Glauber dynamics of the Ising ferromagnet in a field on the diamond lattice

Every site of the diamond lattice (each site has 4 neighbours) has a spin + or −. A configuration's weight has a factor 5/3 per bond with equal spins and 5 per +. At rate 1 each site is redrawn given the rest. Bound the generator's least nonzero decay rate Δ, for all large periodic systems whose sides are multiples of 6 cells.

All bounds and ranges are rounded outwards (lower limits down, upper ones up). The percentage width comes from the printed bounds.

Dobrushin's bound. A one-site difference between two coupled copies heals at rate 1. It spreads to a neighbour no faster than its influence, the total variation by which it changes that neighbour's law. So Δ ≥ 1 − Σ influence. Throughout, outside neighbours are treated as independent, even if shared or adjacent, which only adds cases. A site's law, as one neighbour (the partner) changes, with one row for each value of its odds:
other neighbours | odds +:− without the partner | P(+) if the partner is +, − | influence (decimals rounded up)
+++ | 625:27 | 3125/3206, 125/134 | 0.0419
++− | 25:3 | 125/134, 5/6 | 20/201
+−− | 3:1 | 5/6, 9/14 | 4/21
−−− | 27:25 | 9/14, 81/206 | 180/721
Here 1 − (4·180/721) gives Δ ≥ 1/721.

Pairs. Minus the generator is a sum H of projectors hₓ = 1 − (conditional average over site x), which commute unless adjacent, so H² ≥ H + Σ{h,h′} over bonds. Also {h,h′} ≥ −c(h + h′), with c the two sites' maximal correlation given the rest. The largest distinct values:
their odds without each other | joint weights | c²
27:25, 27:25 | [[729,405], [405,625]] | 291600²/(1134·1030·1134·1030) = 32400/519841
So the largest c equals the largest influence, and this gains nothing on Dobrushin.

The coefficient of h may depend on the other sites, which h leaves alone. An exact check shows {h,h′} + ah + a′h′ ≥ 0 with these a, listed by the site's odds without its partner, for partner +, −:
625:27 → 0.14, −0.04; 25:3 → 0.2, −0.03; 27:25 → 0.53, 0.14; 3:1 → 0.3, 0.01
Over its bonds, a site's a add up to 4·0.14 = 0.56 amid ++++; −0.04 + 3·0.2 = 0.56 amid +++−; −2·0.03 + 2·0.3 = 0.54 amid ++−−; 0.53 + 3·0.01 = 0.56 amid +−−−; 4·0.14 = 0.56 amid −−−−. The largest possible sum is 0.56, so Δ ≥ 0.44.

Clusters. A semidefinite program shares the products in H² among the bonds and the connected sets of k sites, so that each set's Σb{h,h′} + Σah is ≥ 0 for every boundary. Then Δ ≥ 1 − Σa, summed over the sets that contain a site.
k | shapes | boundary cases | Δ ≥ (each a constant) | Δ ≥ (each a depends on the neighbours) | unknowns in the latter | seconds
2 | 1 | 10 | 0.00138 | 0.472 | 8 | 0.02
3 | 1 | 40 | 0.0688 | 0.595 | 27 | 0.1
4 | 2 | 128 | 0.172 | 0.711 | 50 | 0.8
5 | 3 | 519 | 0.290 | 0.784 | 105 | 24
Without the positive products of non-neighbours, k = 5 gives 0.543.

Upper bound. Δ ≤ ⟨H²⟩/⟨H⟩ for any test function. Take Σεₓuₓ, with u = 1, −1 on +, − and ε of one sign. With dₓ = hₓuₓ, the ratio is 1 + 2Σ_bonds Re(ε*ε′)⟨dd′⟩/Σ_sites |ε|²⟨d²⟩. Each average lies between its extremes over all boundary conditions of a surrounding patch:
patch | ⟨d²⟩ | ⟨dd′⟩ | Δ ≤
8 sites (0.01 s) | 0.115 to 0.372 | −0.0463 to −0.0054 | 0.942
10 sites (0.01 s) | 0.116 to 0.314 | −0.0392 to −0.0054 | 0.932
14 sites (0.02 s) | 0.117 to 0.23 | −0.0255 to −0.0054 | 0.907
20 sites (0.4 s) | 0.117 to 0.159 | −0.0137 to −0.0055 | 0.862
Per cell, the last is 1 + (−8·0.0055)/(2·0.159). So 0.784 ≤ Δ ≤ 0.862, a width of 9.0% of the upper bound.